The one-dimensional soft-Coulomb model of H₄

Four electrons on a continuous line repel by w(r) = 1/√(r² + 2.25), in atomic units. Fixed nuclei of charges 1, 1, 1 and 1 at x = −3.75, −1.25, 1.25 and 3.75 attract each with v(x) = −1/√((x + 3.75)² + 2.25) − 1/√((x + 1.25)² + 2.25) − 1/√((x − 1.25)² + 2.25) − 1/√((x − 3.75)² + 2.25). E is the lowest triplet. Nuclear repulsion is not included.

Bounds, including those on v and orbital energies, are rounded outwards (lower ones down, upper ones up). Gaps come from the printed numbers.

Cutting the line at ±18 with Neumann conditions can only lower E, and v ≥ −0.227 outside. With one, two, three or four electrons out there, their repulsion dropped and the rest bounded as below, the energy is at least −3.195 − 0.227 = −3.422, −2.519 − 2 × 0.227 = −2.973, −1.455 − 3 × 0.227 = −2.136 or −4 × 0.227 = −0.908. So a lower bound for |x| < 18 holds on the whole line, up to −3.422.

At the nuclei, v(1.25) = −1/√27.25 − 1/√8.5 − 2/3 − 1/√8.5 = −1.544 and v(3.75) = −1/√58.5 − 1/√27.25 − 1/√8.5 − 2/3 = −1.332. Inside the cuts, orbitals 1 to 5 have energies of at least −1.455, −1.271, −1.070, −0.865, −0.662. Dropping w gives E ≥ −2 × 1.455 − 1.271 − 1.070 = −5.251.

A preliminary trial state gives E ≤ −3.46. Bazley's inequality w ≥ P[P(w + c)⁻¹P]⁻¹P − c holds for any projection P and shift c > 0. If P keeps the orbital products with energy under the cutoff −3.46 + 6c, all others stay at or above −3.46, and a finite matrix gives the bound. Projected singly, the pairs in the orbitals (1,1,2,3), even or odd under exchange, would trade means for harmonic means:
pair | number | ⟨w⟩ | 1/⟨1/(w + 0.02)⟩ − 0.02
(1,1) even | 1 | 0.454 | 0.397
(1,2) odd | 1.5 | 0.372 − 0.090 ≈ 0.282 | 0.251
(1,2) even | 0.5 | 0.372 + 0.090 ≈ 0.462 | 0.408
(1,3) odd | 1.5 | 0.330 − 0.041 ≈ 0.289 | 0.257
(1,3) even | 0.5 | 0.330 + 0.041 ≈ 0.371 | 0.281
(2,3) odd | 1 | 0.330 − 0.083 ≈ 0.247 | 0.196
First order is about −5.251 + 0.454 + 1.5 × 0.282 + 0.5 × 0.462 + 1.5 × 0.289 + 0.5 × 0.371 + 0.247 ≈ −3.277. The cutoff −3.34 keeps 408 triplets and gives −3.475. The best trial state's main configurations in the first eight orbitals have these uncertified weights.
orbitals | energy | in that matrix's lowest state | in the best trial state
(1,1,2,3) | −2 × 1.455 − 1.271 − 1.070 = −5.251 | 0.5970 | 0.5931
(1,1,3,4) | −2 × 1.455 − 1.070 − 0.865 = −4.845 | 0.1586 | 0.1592
(1,1,2,5) | −2 × 1.455 − 1.271 − 0.662 = −4.843 | 0.1445 | 0.1452
(1,1,4,5) | −2 × 1.455 − 0.865 − 0.662 = −4.437 | 0.0214 | 0.0218
(1,2,3,3) | −1.455 − 1.271 − 2 × 1.070 = −4.866 | 0.0212 | 0.0212
(1,2,2,4) | −1.455 − 2 × 1.271 − 0.865 = −4.862 | 0.0161 | 0.0161
(2,2,3,4) | −2 × 1.271 − 1.070 − 0.865 = −4.477 | 0.0112 | 0.0115
all others | – | 0.0300 | 0.0319

Rayleigh–Ritz with walls at ±18 gives upper bounds, and gaps are relative to w's effect, 1.78.
c | cutoff | Neumann states | lower | upper | gap | time
0.02 | −3.34 | 408 | −3.4746 | −3.4711 | 0.20% | 0.26 s
0.1 | −2.86 | 1052 | −3.4729 | −3.4715 | 0.079% | 0.92 s
So −3.4729 ≤ E ≤ −3.4715. The trial state has ⟨Σw⟩ ≈ 1.58 and largest natural occupations 1.943, 1.017, 0.979, 0.048, with 1.04, 0.96, 0.96 and 1.04 electrons nearest to x = −3.75, −1.25, 1.25 and 3.75.

Moving the four nuclei gives:
spacings | nuclear repulsion | that plus E
1.5, 1.5, 1.5 | 3w(1.5) + 2w(3) + w(4.5) = 2.2213 | [−1.770, −1.758]
2, 2, 2 | 3w(2) + 2w(4) + w(6) = 1.8299 | [−1.8798, −1.8769]
2.5, 2.5, 2.5 | 3w(2.5) + 2w(5) + w(7.5) = 1.54287 | [−1.9301, −1.9286]
3, 3, 3 | 3w(3) + 2w(6) + w(9) = 1.3274 | [−1.9457, −1.9430]
4, 4, 4 | 3w(4) + 2w(8) + w(12) = 1.0307 | [−1.9302, −1.9287]
So along this path the total has a local minimum between (2.5, 2.5, 2.5) and (4, 4, 4).